A particle in a convex hexagon

The vertices are A(0, 0), B(6, 0), C(6, 2), D(2, 3), E(1, 3) and F(0, 1). Bound the lowest eigenvalue λ of the continuum −∇² with hard walls.

Bounds are rounded outwards (lower ones down, upper ones up), and mean energies are rounded up. Gaps and errors come from the printed bounds.

Each side has a linear function d that vanishes on it, and a point's distance from it is d/|∇d|.

side | function | length | value at (5/2, 3/2) | length/distance
AB | d₁ = y | 6 | 3/2 | 4
BC | d₂ = 6 − x | 2 | 7/2 | 4/7
CD | d₃ = 14 − x − 4y | √17 | 11/2 | 34/11
DE | d₄ = 3 − y | 1 | 3/2 | 2/3
EF | d₅ = 2x + 1 − y | √5 | 9/2 | 10/9
FA | d₆ = x | 1 | 5/2 | 2/5

The area is S = 15, the perimeter P = 16.3592, and the last column adds up to Q = 9.8401. As 9d₁ + 2d₃ + d₅ = 29, the inradius is R ≤ 29/(9 + 2√17 + √5) ≤ 1.489. With j = 2.4048255… the first zero of J₀, the classical inequalities for convex regions give:

name | inequality | bound
Hersch | λ ≥ (π/2R)² | 1.112
Makai | λ ≥ (πP/4S)² | 0.7337
Faber–Krahn | λ ≥ πj²/S | 1.211
Pólya–Szegő | λ ≤ j²Q/2S | 1.897
Pólya | λ ≤ (πP/2S)² | 2.935

Next, |∇ψ|² = (∂yψ)² + (∂xψ)². The longest chords in these directions are 3×(0, 1) (between E and (1, 0)) and 6×(1, 0) (between F and (6, 1)). On a chord t×v, the squared derivative along v costs at least π²/t², so λ ≥ π²(1/9 + 1/36) ≥ 1.370.

Barta's bound is the infimum of −∇²φ/φ for a positive φ. With φ = d₁ d₂^0.8 d₃^0.8 d₄^0.2 d₅^0.4 d₆^0.6 that ratio is

0.16/d₂² + 2.72/d₃² + 0.16/d₄² + 1.2/d₅² + 0.24/d₆² + 6.4/(d₁d₃) + 0.4/(d₁d₄) + 0.8/(d₁d₅) − 1.28/(d₂d₃) + 1.28/(d₂d₅) + 0.96/(d₂d₆) − 1.28/(d₃d₄) − 1.28/(d₃d₅) + 0.96/(d₃d₆) − 0.16/(d₄d₅) − 0.96/(d₅d₆).

Exact Bernstein coefficients on 14 triangles show it to be at least 1.21. At (2.2, 1.6), where d = (1.6, 3.8, 5.4, 1.4, 3.8, 2.2), it is 1.215. This bound is below Faber–Krahn's.

Crouzeix–Raviart elements prove λ₂ ≥ 2.69, so Temple's bound is mean − variance/(2.69 − mean). The trial states are d₁d₂d₃d₄d₅d₆ times a polynomial. The mean energy and variance below belong to the polynomial that is best for Temple, and Rayleigh's upper bound has its own.

degree | terms | mean | variance | Temple | Rayleigh | gap/Rayleigh | time
0 | 1 | 2.397 | 5.39 | no bound | 2.397 | – | 5 ms
1 | 3 | 1.905 | 0.991 | 0.642 | 1.844 | 65% | 6 ms
2 | 6 | 1.877 | 0.848 | 0.833 | 1.746 | 52% | 7 ms
4 | 15 | 2.038 | 0.534 | 1.218 | 1.693 | 28% | 10 ms
6 | 28 | 2.094 | 0.384 | 1.449 | 1.678 | 14% | 20 ms
8 | 45 | 2.112 | 0.3274 | 1.545 | 1.6728 | 7.6% | 30 ms

Lehmann–Goerisch with 631 quintic finite-element functions gives 1.669433 ≤ λ ≤ 1.669435. Measured from the latter, Temple's error at degree 8 is about 37 times Rayleigh's. At D, with 166.0°, ψ grows as r^1.08, but these polynomials as r².